Four protons and five neutrons in the 0g9/2 shell with a schematic force: bounds on the lowest I = 15/2, T = 1/2 level

Four protons and five neutrons occupy one j = 9/2 orbit, a finite basis of 20 states. In MeV,
H = −n₀ − 2 n₁ + n₂ − n₃ − 2 n₅ − 2 n₆ − 3 n₇ − n₈ + 3 n₉,
where n_J counts the pairs of angular momentum J = 0, …, 9 (isospin 1 for even J, 0 for odd). Bound E, the lowest of the 130 levels with total spin I = 15/2 and isospin T = 1/2.

Bounds are rounded outwards (lower ones down, upper ones up), and the certificate's collected terms down. Gaps and percentages come from the printed numbers.

⟨H⟩ depends only on the mean n_J ≥ 0, so minimizing it under any conditions that every state obeys bounds E from below. There are 9·8/2 = 36 pairs, so E ≥ 36·(−3) = −108. Written as a sum over pairs, T² fixes Y = n₀ + n₂ + n₄ + n₆ + n₈ at T(T + 1)/2 + 3·9·7/8 = 24. Likewise I² fixes X = 2 n₁ + 6 n₂ + 12 n₃ + 20 n₄ + 30 n₅ + 42 n₆ + 56 n₇ + 72 n₈ + 90 n₉ at I(I + 1) + 9·7·j(j + 1) = 255/4 + 6237/4 = 1623. These sum rules give −82.95, at n₁ = 19/18, n₆ = 24 and n₇ = 197/18.

The square of the rank-k multipole operator (k = 2, …, 9) can't be negative. Recoupled into pairs, it is G_k = 9 + 2 Σ R_k(J) n_J ≥ 0, with R_k(J) = −10(−1)^J{9/2 9/2 J; 9/2 9/2 k} (a 6j symbol). The isovector one (k ≥ 1) is G′_k = 27 + 2 (Σ_(J even) − 3 Σ_(J odd)) R_k(J) n_J ≥ 0. The SO(5) quasi-spin Casimir gives n₀ = [(9 − v)(17 − v)/4 + t(t + 1) − 3/4]/10 at seniority v and reduced isospin t. State counting allows (v, t) = (3, 3/2), (3, 1/2), (5, 5/2), (5, 3/2) and (5, 1/2), with n₀ = 12/5, 21/10, 2, 3/2 and 6/5, and three more, down to 0, so n₀ ≤ 12/5.

Of these 18 inequalities the minimum violates five. Each step imposes the violated one that raises the bound most. Only the closest runners-up are named, and bounds come from the unrounded minima.
1. G₂ = 9 + (66 n₀ + 58 n₁ + 43 n₂ + 23 n₃ + n₄ − 19 n₅ − 32 n₆ − 32 n₇ − 12 n₈ + 36 n₉)/33 is −23.0 there. Imposing G₂ ≥ 0 gives E ≥ −68.90, at n₀ ≈ 7.09, n₆ ≈ 8.89, n₇ = 12 and n₈ = 361/45. In its place, G′₆ (which was −13) would give −76.15, G₇ (which was −2.2) would give −80.43 and G′₅ (which was −5.1) would give −81.93.
2. G₃ = 9 − (6006 n₀ + 4550 n₁ + 2093 n₂ − 555 n₃ − 2429 n₄ − 2709 n₅ − 1120 n₆ + 1568 n₇ + 2940 n₈ − 1764 n₉)/3003 is −16.0 there. Imposing G₃ ≥ 0 gives E ≥ −56.07, at n₁ = 474/77, n₆ ≈ 17.75, n₇ ≈ 3.26, n₈ ≈ 6.25 and n₉ ≈ 2.59. In its place, G₇ (which was −8.1) would give −66.98, n₀ ≤ 12/5 would give −67.02 and G′₅ (which was −25) would give −67.41.
3. G′₂ = 27 + (66 n₀ − 174 n₁ + 43 n₂ − 69 n₃ + n₄ + 57 n₅ − 32 n₆ + 96 n₇ − 12 n₈ − 108 n₉)/33 is −23.9 there. Imposing G′₂ ≥ 0 gives E ≥ −55.02, at n₀ ≈ 2.40, n₁ ≈ 3.57, n₆ ≈ 17.24, n₇ ≈ 5.32, n₈ ≈ 4.36 and n₉ ≈ 3.11. In its place, G₆ (which was −3.4) would give −55.47.
4. G₇ = 9 − (43758 n₀ − 5746 n₁ − 21216 n₂ + 11424 n₃ + 11288 n₄ − 19176 n₅ + 12597 n₆ − 4603 n₇ + 927 n₈ − 81 n₉)/21879 is −3.84 there. Imposing G₇ ≥ 0 gives E ≥ −54.97, at n₀ ≈ 1.88, n₁ ≈ 3.81, n₅ ≈ 2.33, n₆ ≈ 15.19, n₇ ≈ 3.52, n₈ ≈ 6.94 and n₉ ≈ 2.35. In its place, n₀ ≤ 12/5 would give −55.02.
5. G₅ = 9 − (858 n₀ + 338 n₁ − 247 n₂ − 387 n₃ − 17 n₄ + 339 n₅ + 104 n₆ − 376 n₇ + 204 n₈ − 36 n₉)/429 is −3.3 there. Imposing G₅ ≥ 0 gives E ≥ −53.89, at n₀ ≈ 1.57, n₁ ≈ 3.77, n₂ ≈ 0.685, n₅ ≈ 1.06, n₆ ≈ 15.90, n₇ ≈ 4.53, n₈ ≈ 5.85 and n₉ ≈ 2.64.
Now all 18 hold. For a certificate, subtract the conditions with rounded multipliers, collect terms, and give all 36 pairs the lowest coefficient:
H ≥ H − 2.08 G₂ − 1.181 G₃ − 0.1007 G′₂ − 0.3008 G₇ − 0.3302 G₅ − 1.496 (Y − 24) − 0.03969 (X − 1623)
≥ 62.5739 − 3.2334 n₀ − 3.2337 n₁ − 3.2344 n₂ − 3.0746 n₃ − 3.1691 n₄ − 3.2352 n₅ − 3.2356 n₆ − 3.2347 n₇ − 3.2348 n₈ − 3.2342 n₉
≥ 62.5739 − 36·3.2356 ≥ −53.91. The unrounded certificate, which isn't printed, proves the stronger −53.89.
Leaving out one group at a time, the linear program falls to −71.96 without the even-rank G_k, to −66.20 without the odd-rank G_k and to −55.09 without the G′_k, and can spare seniority.

Trial states in this sector bound E from above. One of greatest G₂, with n_J ≈ 1.02, 1.06, 4.86, 1.78, 5.14, 1.55, 4.46, 1.92, 8.52, 5.70, gives E ≤ −9.25. The best I = 15/2, T = 1/2 vector in 1,723 determinants (0.3 s), with n_J ≈ 0.36, 1.42, 1.66, 2.55, 3.77, 3.20, 7.27, 3.49, 10.94, 1.33, gives E ≤ −42.45. The best vector's excess of 11.46 MeV over −53.91 comes from the certificate's terms (multiplier times value in the unrounded state), led by 2.08·1.48 for G₂ (27%), 1.181·2.34 for G₃ (24%), 0.3008·5.88 for G₇ (15%), 0.1007·17.5 for G′₂ (15%) and 0.3302·4.25 for G₅ (12%).

For O of the form a†a†a† (T1) or a†a†a (T2), the three-body terms of O†O + OO† ≥ 0 cancel, which leaves 49 matrix conditions on the n_J, of size ≤ 10. Step 5 violates 31, above all T2 at rank 5/2 and isospin 1/2. That one implies 13 n₀ − n₁ + 16 n₂ + 43 n₃ + 73 n₄ + 16 n₅ − 23 n₆ − 21 n₈ + 39 n₉ ≥ 0, where step 5 has −341, and this cut alone gives −51.45. With all 49, a minimum (uncertified) has n_J ≈ 0.06, 2.11, 0.95, 3.00, 3.46, 3.40, 7.19, 2.91, 12.34, 0.59.
conditions | E ≥ | gap | time
sum rules | −82.95 | 244% | <1 ms
linear program | −53.89 | 69% | 3 ms
+ T1 | −49.68 | 43% | 30 ms
+ T2 | −46.80 | 26% | 90 ms
Gaps to the upper bound are shares of the 16.63 MeV of binding below −25.82, the mean energy of all T = 1/2 states. So −46.80 ≤ E ≤ −42.45 MeV, with the lower bound from the T2 row, whose own certificate isn't printed.

Nearby spins have these numbers of levels, two lower bounds and upper bound.
I | levels | linear program | + T1, T2 | E ≤
7/2 | 101 | −55.79 | −48.74 | −42.47
9/2 | 116 | −55.44 | −48.42 | −43.55
11/2 | 126 | −55.00 | −48.01 | −41.72
13/2 | 132 | −54.48 | −47.45 | −43.45
15/2 | 130 | −53.89 | −46.80 | −42.45
17/2 | 127 | −53.21 | −46.06 | −42.80
19/2 | 118 | −52.46 | −45.24 | −41.79
21/2 | 106 | −51.62 | −44.33 | −38.89
A further trial vector, of unrestricted spin, puts the lowest T = 1/2 level at or below −48.32. Run on all 25 possible spins, listed or not, the linear program leaves I ≤ 27/2 for it, the least bound among the rest being −47.48 at I = 29/2. Adding T1 and T2 leaves I ≤ 9/2, the least bound among the rest being −48.01 at I = 11/2.